Anticommutation bounds for Ising bonds with mixed axes in a field on a ring of 8 with third-neighbour bonds

With Pauli matrices X, Y, Z on 8 sites, H is the sum of
−2XᵢXⱼ on i–j = 1–2, 1–8, 2–3, 3–4, 4–5, 5–6, 6–7, 7–8
−3ZᵢZⱼ on i–j = 1–4, 1–6, 2–5, 2–7, 3–6, 3–8, 4–7, 5–8
−Zᵢ on every site
Bound its lowest eigenvalue E₀.

Bounds, including those on the stars' eigenvalues, are rounded outwards (lower ones down, upper ones up). Percentages come from the printed bounds.

The 24 terms alone give E₀ ≥ −8×2 − 8×3 − 8×1 = −48. If strings P anticommute in pairs, (Σ cP)² = Σ c². Split H into such groups, and add up their minima:
  −2X₁X₂ − 3Z₁Z₆ ≥ −√13
  −2X₁X₈ − 3Z₃Z₈ ≥ −√13
  −2X₂X₃ − 3Z₂Z₅ ≥ −√13
  −2X₃X₄ − 3Z₁Z₄ ≥ −√13
  −2X₄X₅ − 3Z₅Z₈ ≥ −√13
  −2X₅X₆ − 3Z₃Z₆ ≥ −√13
  −2X₆X₇ − 3Z₄Z₇ ≥ −√13
  −2X₇X₈ − 3Z₂Z₇ ≥ −√13
  the 8 terms left, one by one, ≥ −8
So E₀ ≥ −8×√13 − 8×1 ≥ −36.845.

Halving some terms between two groups does better:
  −X₁X₂ − 3Z₂Z₇ ≥ −√10
  −X₁X₂ − Z₂ ≥ −√2
  −X₁X₈ − Z₁ ≥ −√2
  −X₁X₈ − Z₈ ≥ −√2
  −X₂X₃ − 3Z₂Z₅ ≥ −√10
  −X₂X₃ − 3Z₃Z₈ ≥ −√10
  −X₃X₄ − 3Z₁Z₄ ≥ −√10
  −X₃X₄ − Z₃ ≥ −√2
  −X₄X₅ − Z₄ ≥ −√2
  −X₄X₅ − Z₅ ≥ −√2
  −X₅X₆ − 3Z₁Z₆ ≥ −√10
  −X₅X₆ − Z₆ ≥ −√2
  −X₆X₇ − 3Z₃Z₆ ≥ −√10
  −X₆X₇ − Z₇ ≥ −√2
  −X₇X₈ − 3Z₄Z₇ ≥ −√10
  −X₇X₈ − 3Z₅Z₈ ≥ −√10
So E₀ ≥ −8×√10 − 8×√2 ≥ −36.612.

Or split H into stars, each with the field on a site and half of each of its bonds. Their lowest eigenvalues are at least −4.473 for {1…8}, so E₀ ≥ −35.784.

From above, take a stabilizer state with Z₁ = Z₂ = Z₃ = Z₄ = Z₅ = Z₆ = Z₇ = Z₈ = +1. Then Z₁Z₄ = Z₁·Z₄ = +1, Z₁Z₆ = Z₁·Z₆ = +1, Z₂Z₅ = Z₂·Z₅ = +1, Z₂Z₇ = Z₂·Z₇ = +1, Z₃Z₆ = Z₃·Z₆ = +1, Z₃Z₈ = Z₃·Z₈ = +1, Z₄Z₇ = Z₄·Z₇ = +1 and Z₅Z₈ = Z₅·Z₈ = +1. The other 8 terms average 0, as each anticommutes with one of these (X₁X₂ with Z₁, X₁X₈ with Z₁, X₂X₃ with Z₂, X₃X₄ with Z₃, X₄X₅ with Z₄, X₅X₆ with Z₅, X₆X₇ with Z₆, X₇X₈ with Z₇). So E₀ ≤ −8×3 − 8×1 = −32.

Diagonalization certifies −33.16828 ≤ E₀ ≤ −33.16827. Relative to that upper bound, the groups are 10% off, the stars 7.9% and the stabilizer state 3.5%. A moment bound minimizes ⟨H⟩ requiring only ⟨O†O⟩ ≥ 0, for O in the span of 1 and:
  the 24 single Paulis (13 moments after symmetry): E₀ ≥ −41.264, 24% off
  the 24 terms, knowing only which anticommute (Lovász): E₀ ≥ −35.778, 7.9% off
  the terms, with their true products (22 moments): E₀ ≥ −34.823, 5.0% off
  + all strings on a site or bond (109 moments, 0.2 s): E₀ ≥ −33.1708, 0.0076% off
  + products of touching terms (168 moments, 0.4 s): E₀ ≥ −33.1689, 0.0019% off
  + products of any two terms (347 moments, 5 s): E₀ ≥ −33.1683, <0.001% off

Uncertified means of each type of term:
term | Lovász | last relaxation | a ground state
XX | 0.447 | 0.150 | 0.150
ZZ | 0.894 | 0.956 | 0.956
Z | 0.894 | 0.977 | 0.977